The ground-state spin of Cr₆Ni₄ as a ring of 9 with one edge capped

Sites 1, 2, 5, 6, 8, 10 are Cr³⁺ (s = 3/2); sites 3, 4, 7, 9 are Ni²⁺ (s = 1). H = Σ J Sᵢ·Sⱼ over 11 bonds (model values, cm⁻¹):
J = 20 on 1–2, 2–10, 5–6
J = 10 on 3–4
J = 8 on 1–9, 2–3, 4–5, 6–7, 7–8, 8–9
J = 6 on 1–10
Without diagonalizing, which total spin from 0 to 13 has the least energy E(S)? M is the total Sᶻ.

Bounds are rounded outwards (lower ones down, upper ones up). Differences and the percentage come from the printed bounds.

Lieb–Mattis fails on the loop 1–2–10–1, with its 3 antiferromagnetic bonds. A best collinear state turns 2, 5, 7, 9 down and frustrates 1–10, 3–4, for an energy −230.5 + 2×23.5 = −183.5 and |M| = 3. A matrix-product state certifies E(1) ≤ −264.14. Any sector with a lower bound above that is out.

Split H − 23.2M into solvable pieces, whose minima add up to a lower bound. S(A) sums the spins on the sites A, and a ⊗ b → c gives the sizes of two spins and of their sum. M′ is a piece's own M:
  6.4 S₁·S₉ − 9.6M′ is least at 3/2 ⊗ 1 → 1/2: 6.4×(−2.5) − 9.6×(1/2) = −20.8
  10 S₃·S₄ − 13.6M′ is least at 1 ⊗ 1 → 1: 10×(−1) − 13.6×1 = −23.6
  4 S₅·S₆ − 4M′ is least at 3/2 ⊗ 3/2 → 0: 4×(−3.75) − 4×0 = −15
  6.4 S₇·S₈ − 9.6M′ is least at 1 ⊗ 3/2 → 1/2: 6.4×(−2.5) − 9.6×(1/2) = −20.8
  6.4 S₈·S₉ − 9.6M′ is least at 3/2 ⊗ 1 → 1/2: 6.4×(−2.5) − 9.6×(1/2) = −20.8
  1.6 S₁·S(2,9) is least at 3/2 ⊗ 5/2 → 1: 1.6×(−5.25) = −8.4
  3.2 S₂·S(1,3) is least at 3/2 ⊗ 5/2 → 1: 3.2×(−5.25) = −16.8
  9.2 S₂·S(1,10) − 4.6M′ is least at 3/2 ⊗ 3 → 3/2: 9.2×(−6) − 4.6×(3/2) = −62.1
  4.8 S₂·S(3,10) − 9.6M′ is least at 3/2 ⊗ 5/2 → 1: 4.8×(−5.25) − 9.6×1 = −34.8
  8 S₅·S(4,6) − 9.6M′ is least at 3/2 ⊗ 5/2 → 1: 8×(−5.25) − 9.6×1 = −51.6
  8 S₆·S(5,7) − 9.6M′ is least at 3/2 ⊗ 5/2 → 1: 8×(−5.25) − 9.6×1 = −51.6
  1.6 S₈·S(7,9) − 4M′ is least at 3/2 ⊗ 2 → 3/2: 1.6×(−3) − 4×(3/2) = −10.8
  3 S(1,2,10)² − 9M′ is least at spin 1/2: 3×0.75 − 9×(1/2) = −2.25
Bonds in several pieces get their full J: 9.2 + 6 + 3.2 + 1.6 = 20 on 1–2; 6.4 + 1.6 = 8 on 1–9, 7–8, 8–9; 4.8 + 3.2 = 8 on 2–3; 9.2 + 6 + 4.8 = 20 on 2–10; 2×8 + 4 = 20 on 5–6. The pieces' fields total 9.6 + 9 + 4.6 = 23.2 on 1, 2, 10; 13.6 + 9.6 = 23.2 on 3, 4; 2×9.6 + 4 = 23.2 on 5…9. Subtract the squares' s(s+1) terms, 33.75. The sum is −20.8 − 23.6 − 15 − 20.8 − 20.8 − 8.4 − 16.8 − 62.1 − 34.8 − 51.6 − 51.6 − 10.8 − 2.25 − 33.75 = −373.1, so at M = S, E(S) ≥ −373.1 + 23.2S. That reaches −264.14 at S ≈ 4.70, and excludes S ≥ 5.

A moment bound minimizes ⟨H⟩ requiring only ⟨O†O⟩ ≥ 0 for spin polynomials O of a given degree (at degree 3, scalars and vectors on connected sites), and that S² acts as S(S+1) in the moments used. Optimality adds two facts about a sector's lowest state: ⟨[H, Sᵢ·Sⱼ×Sₖ]⟩ = 0, and ⟨[O, [H, O]]⟩ ≥ 0 for O = Σ c Sᵢ·Sⱼ. Certified bounds on E(S) (costs are for S = 1), with a dash where one wasn't run:
S | multiplets | degree 1 (45 moments, <0.1 s) ≥ | degree 2 (1080, 1 s) ≥ | + optimality (1080, 1 s) ≥ | + degree 3 (2453, 5 s) ≥ | trial ≤
0 | 1818 | −326.44 | −259.61 | −259.05 | −256.91 | −256.11
1 | 5002 | −338.78 | −266.71 | −266.33 | −264.78 | −264.14
2 | 7005 | −340.00 | −265.89 | −265.46 | −264.15 | −263.40
3 | 7533 | −333.64 | −257.01 | – | – | –
4 | 6777 | −320.73 | −242.24 | – | – | –
The spins not listed are already excluded.

Degree 1 removes none; degree 2 removes S = 0, 3 and 4; optimality removes none; degree 3 removes none. E(1) is enclosed to 0.64 cm⁻¹ (0.24% of 264.14). The bounds don't decide between S = 1 and 2. The trial energy for S = 2 is 0.74 cm⁻¹ above that for 1, and E(2) is enclosed to 0.75. The collinear 3 is ruled out.

Uncertified mean ⟨Sᶻᵢ⟩ at M = S = 1 in the last relaxation (trial state in brackets): 0.84 (0.84) on {1}, −0.73 (−0.73) on {2}, 0.41 (0.39) on {3}, −0.30 (−0.30) on {4}, 0.09 (0.08) on {5}, −0.10 (−0.10) on {6}, −0.16 (−0.16) on {7}, 0.34 (0.36) on {8}, −0.38 (−0.38) on {9}, 0.99 (1.00) on {10}.